Two-mode Rabi model with a Stark term: lowest level of a sector

A doublet (σz = ±1, σ₊ = σ₋† = |↑⟩⟨↓|) couples to untruncated oscillators a and b. In units of a's quantum,
H = a†a + b†b + σz + 0.5σz a†a + 0.2(ab + a†b†)(σ₊ + σ₋).
Enclose the lowest energy E among the states that H connects to |0,1,↓⟩ (no quanta in a, one in b).

Bounds are rounded outwards (lower ones down, upper ones up). Gaps, misses and percentage errors come from the printed numbers.

abσ₊ annihilates |0,1,↓⟩, and a†b†σ₊ and a†b†σ₋ alternately generate |0,1,↓⟩, |1,2,↑⟩, |2,3,↓⟩, |3,4,↑⟩, |4,5,↓⟩, …. In this chain d(n) = ⟨n|H|n⟩ and β(n) = ⟨n−1|H|n⟩², counting sites from 0.
|2j,2j+1,↓⟩: d(2j) = 2j + (2j+1) − 1 − 0.5(2j) = 3j, β(2j) = 0.04(2j+1)(2j).
|2j+1,2j+2,↑⟩: d(2j+1) = (2j+1) + (2j+2) + 1 + 0.5(2j+1) = 5j + 4.5, β(2j+1) = 0.04(2j+2)(2j+1).
Thus d = 0, 4.5, 3, 9.5, 6, 14.5, 9, 19.5, … and β = 0, 0.08, 0.24, 0.48, 0.8, 1.2, 1.68, 2.24, ….

For any weight q > 0, a link can lower the energy by at most qψ(n)² + (β/q)ψ(n−1)², by a completed square. So H ≥ diag R, with R(n) = d(n) − q(n) − β(n+1)/q(n+1) and q(0) = 0. The weights q(2j) = 0.2(2j+1) and q(2j+1) = 2(2j+2) give, for n ≥ 1,
R(2j) = 3j − 0.2(2j+1) − 0.02(2j+1) = 2.56j − 0.22,
R(2j+1) = 5j + 4.5 − 2(2j+2) − 0.2(2j+2) = 0.6j + 0.1.
So R = −0.02, 0.1, 2.34, 0.7, 4.9, … and E ≥ R(0) = −0.02.

Now keep sites 0 to 3 exact. For the tail, q(2j) = 0.8(2j+1) and q(2j+1) = 2(2j+2) give, for n ≥ 1,
R(2j) = 3j − 0.8(2j+1) − 0.02(2j+1) = 1.36j − 0.82,
R(2j+1) = 5j + 4.5 − 2(2j+2) − 0.05(2j+2) = 0.9j + 0.4.
Beyond site 3, R(n) ≥ R(4) = 1.9 ≥ x = −0.0182, so there the pivots of H − x, eliminated inwards by p(n) = d(n) − x − β(n+1)/p(n+1), are at least q(n). From q(4) = 4, rounding down:
p(3): 9.5182 − 0.8/4 → 9.3182
p(2): 3.0182 − 0.48/9.3182 → 2.9666
p(1): 4.5182 − 0.24/2.9666 → 4.4372
p(0): 0.0182 − 0.08/4.4372 → 0.0001
All are positive, so E ≥ −0.0182. The state ψ = (100, −6, 1) has Σψ² = 10037 and Σdψ² = 162 + 3 = 165, and the links subtract 2(600√0.08 + 6√0.24) ≥ 345.2, so ⟨H⟩ ≤ (165 − 345.2)/10037 ≤ −0.0179.

The coupling lowers the level by S = d(0) − E ≈ 0.0180. Each row is a separate certificate, whose pivots keep more digits than the worked ones.
last site kept | lower (pivots) | upper (chain cut there) | gap/S | time
1 | −0.01811 | −0.01770 | 0.023 | 3 ms
2 | −0.0180307 | −0.0180240 | 3.7e-4 | 4 ms
3 | −0.01802969 | −0.01802956 | 7.2e-6 | 3 ms
4 | −0.0180296465 | −0.0180296450 | 8.3e-8 | 3 ms

The bound −0.02 misses by 11% of S, of which 38% is ⟨R⟩ − R(0) and 62% the dropped squares. Uncertified, ⟨a†a⟩ ≈ 0.00427, ⟨b†b⟩ ≈ 1.00 and ⟨σz⟩ ≈ −0.992.

Second-order perturbation theory about site 0 gives 0 − 0.08/4.5 ≈ −0.0177778, which is too high by 1.4% of S. Fourth order adds (0.08/4.5²)(0.08/4.5 − 0.24/3) ≈ −0.0002458, and the sum, −0.0180236, is too high by 0.034% of S. Without the odd links (rotating-wave approximation) the lowest level is the unpaired |0,1,↓⟩, at 0, which is too high by 100% of S.

With the couplings scaled by λ, new round weights, and the miss and S taken from each row's upper bound:
λ | bound from the least R | E | its miss/S
0.25 | −0.001250 | [−0.001113, −0.001112] | 12%
0.5 | −0.005000 | [−0.004460, −0.004459] | 12%
1.5 | −0.04500 | [−0.04132, −0.04131] | 8.9%
2 | −0.08000 | [−0.07547, −0.07546] | 6.0%
3 | −0.2250 | [−0.1858, −0.1857] | 21%